Building a superpotential for a sum of two powers, one function at a time

In the continuum in three dimensions, H = −∇² + V(r) (ħ = 1, mass ½), with V(r) = r^(3/2) + r. Bound the lowest level E with ℓ = 0 and with ℓ = 1 by factorizing H. Errors are relative to the kinetic energy.

Bounds are rounded outwards (lower ones down, upper ones up). Errors come from the printed numbers, unless stated otherwise.

For ℓ = 0 and any φ(r), let A = d/dr − 1/r + φ. On reduced radial functions H = A†A + L, where L = V + φ′ + 2φ/r − φ², so E ≥ inf L (Barta), as A†A ≥ 0. If the solution of Au = 0 has a finite norm and energy, it gives the upper bound ⟨L⟩. Maximizing inf L is a convex problem. Of 33 candidate terms, each step adds the one that does best and can be rounded and proved in interval arithmetic, with near ties going to the shorter formula. A few of the others, picked by rank, are compared with it, using unrounded and uncertified optima. The tables give each step's bounds, L at a few radii, and the time to round and prove the lower bound. Errors are measured from the middle of the node count's interval.

1. Alone, r e^(−0.2r) leaves an error of 4.7%. Using r/√(4 + r²) instead would make it 2.4 times as large, and using r^(3/4) instead would make it 2.8 times as large. With φ = 1.3r e^(−0.2r), L = r + r^(3/2) + 3.9e^(−0.2r) − 0.26r e^(−0.2r) − 1.69r²e^(−0.4r) ≥ 3.83, tightest at r ≈ 1.3.
2. Adding r e^(−0.25r²) removes 83% of the error. That gain would be 90% as large with r/(4 + r²), under 1% with r^(3/4) and under 1% with a constant. With φ = 1.5r e^(−0.2r) − 0.203r e^(−0.25r²), L = r + r^(3/2) + 4.5e^(−0.2r) − 0.3r e^(−0.2r) − 2.25r²e^(−0.4r) − 0.609e^(−0.25r²) + 0.1015r²e^(−0.25r²) + 0.609r²e^(−0.05r(4 + 5r)) − 0.041209r²e^(−0.5r²) ≥ 3.889, tightest at r ≈ 0.039 and 1.7.
3. Adding r e^(−0.04r²) removes 56% of the error. That gain would be 98% as large with r/(25 + r²), 87% with √(0.2 + r) and 77% with 1/r. With φ = 1.6r e^(−0.2r) − 0.23r e^(−0.25r²) − 0.0647r e^(−0.04r²), φ′ = 0.32(5 − r)e^(−0.2r) + 0.115(r² − 2)e^(−0.25r²) + 0.002588(2r² − 25)e^(−0.04r²) and L ≥ 3.8958, tightest at r ≈ 0.82 and 1.7.
4. Adding r/(25 + r²) removes 70% of the error. That gain would be 91% as large with r/√(25 + r²). With φ = 1.52r e^(−0.2r) − 0.1964r e^(−0.25r²) − 1.57r e^(−0.04r²) + 38.68r/(25 + r²), φ′ = 0.304(5 − r)e^(−0.2r) + 0.0982(r² − 2)e^(−0.25r²) + 0.0628(2r² − 25)e^(−0.04r²) − 38.68(5 + r)(r − 5)/(25 + r²)² and L ≥ 3.8995, tightest at r ≈ 0.054, 0.99 and 2.0.
5. Adding r e^(−5r) removes 51% of the error. That gain would be 95% as large with r/√(0.04 + r²). With φ = 1.47r e^(−0.2r) − 0.186r e^(−0.25r²) − 1.58r e^(−0.04r²) + 39.768r/(25 + r²) + 0.013r e^(−5r), φ′ = 0.294(5 − r)e^(−0.2r) + 0.093(r² − 2)e^(−0.25r²) + 0.0632(2r² − 25)e^(−0.04r²) − 39.768(5 + r)(r − 5)/(25 + r²)² + 0.013(1 − 5r)e^(−5r) and L ≥ 3.90031, tightest at r ≈ 0.30, 0.90 and 1.8.

A validated node count gives 3.90107446 < E < 3.90107447, with a kinetic energy near 1.51.
step | lower | error | upper | error | L(0.2) | L(0.61) | L(1.1) | L(1.6) | L(3) | time
1 | 3.83 | 4.7% | u ∉ L² | – | 3.924 | 3.905 | 3.837 | 3.872 | 5.327 | 20 ms
2 | 3.889 | 0.80% | u ∉ L² | – | 3.895 | 3.901 | 3.897 | 3.889 | 4.418 | 60 ms
3 | 3.8958 | 0.35% | u ∉ L² | – | 3.9056 | 3.8972 | 3.8971 | 3.8963 | 4.351 | 80 ms
4 | 3.8995 | 0.10% | 3.9010761 | 0.00011% | 3.9028 | 3.9023 | 3.8998 | 3.9009 | 3.9512 | 0.2 s
5 | 3.90031 | 0.051% | 3.9010777 | 0.00021% | 3.90105 | 3.90066 | 3.90054 | 3.90075 | 3.9671 | 0.2 s

Refitting without one term multiplies the final unrounded error by 59 (r e^(−0.2r)), 28 (r e^(−0.25r²)), 7.0 (r e^(−0.04r²)), 6.7 (r/(25 + r²)) and 2.1 (r e^(−5r)). At step 5 the dual optimum (uncertified), the lowest-energy distribution that these terms can't rule out, puts probabilities 0.1012, 0.5956, 0.3029 and 0.0003 at r ≈ 0.328, 0.906, 1.80 and 5.81. Its ⟨r⟩ ≈ 1.12 and ⟨V⟩ ≈ 2.39 compare with the true 1.12 and 2.39.

For ℓ = 1, L = V + φ′ + 4φ/r − φ².

1. Alone, r e^(−0.2r) leaves an error of 6.2%. Using r^(3/4) instead would make it 1.2 times as large, and using r/√(4 + r²) instead would make it 1.4 times as large. With φ = 1.27r e^(−0.2r), L = r + r^(3/2) + 6.35e^(−0.2r) − 0.254r e^(−0.2r) − 1.6129r²e^(−0.4r) ≥ 5.76, tightest at r ≈ 1.6.
2. Adding r e^(−0.25r²) removes 89% of the error. That gain would be 92% as large with r/(4 + r²). With φ = 1.49r e^(−0.2r) − 0.27r e^(−0.25r²), L = r + r^(3/2) + 7.45e^(−0.2r) − 0.298r e^(−0.2r) − 2.2201r²e^(−0.4r) − 1.35e^(−0.25r²) + 0.135r²e^(−0.25r²) + 0.8046r²e^(−0.05r(4 + 5r)) − 0.0729r²e^(−0.5r²) ≥ 5.888, tightest at r ≈ 0.95 and 2.1.
3. Adding r e^(−0.04r²) removes 12% of the error. That gain would be 89% as large with r^(3/4). With φ = 1.7r e^(−0.2r) − 0.3r e^(−0.25r²) − 0.15r e^(−0.04r²), φ′ = 0.34(5 − r)e^(−0.2r) + 0.15(r² − 2)e^(−0.25r²) + 0.006(2r² − 25)e^(−0.04r²) and L ≥ 5.89, tightest at r ≈ 1.1 and 2.1.

A validated node count gives 5.9043 < E < 5.9044, with a kinetic energy near 2.31.
step | lower | error | upper | error | L(0.5) | L(1) | L(1.5) | L(2.1) | L(3) | time
1 | 5.76 | 6.2% | u ∉ L² | – | 6.15 | 5.91 | 5.77 | 5.89 | 6.89 | 20 ms
2 | 5.888 | 0.71% | u ∉ L² | – | 5.924 | 5.890 | 5.898 | 5.888 | 6.173 | 50 ms
3 | 5.89 | 0.62% | u ∉ L² | – | 5.971 | 5.892 | 5.897 | 5.890 | 6.125 | 70 ms

At step 3 the dual optimum (uncertified), the lowest-energy distribution that these terms can't rule out, puts probabilities 0.5523 and 0.4477 at r ≈ 1.115 and 2.125. Its ⟨r⟩ ≈ 1.57 and ⟨V⟩ ≈ 3.60 compare with the true 1.56 and 3.60.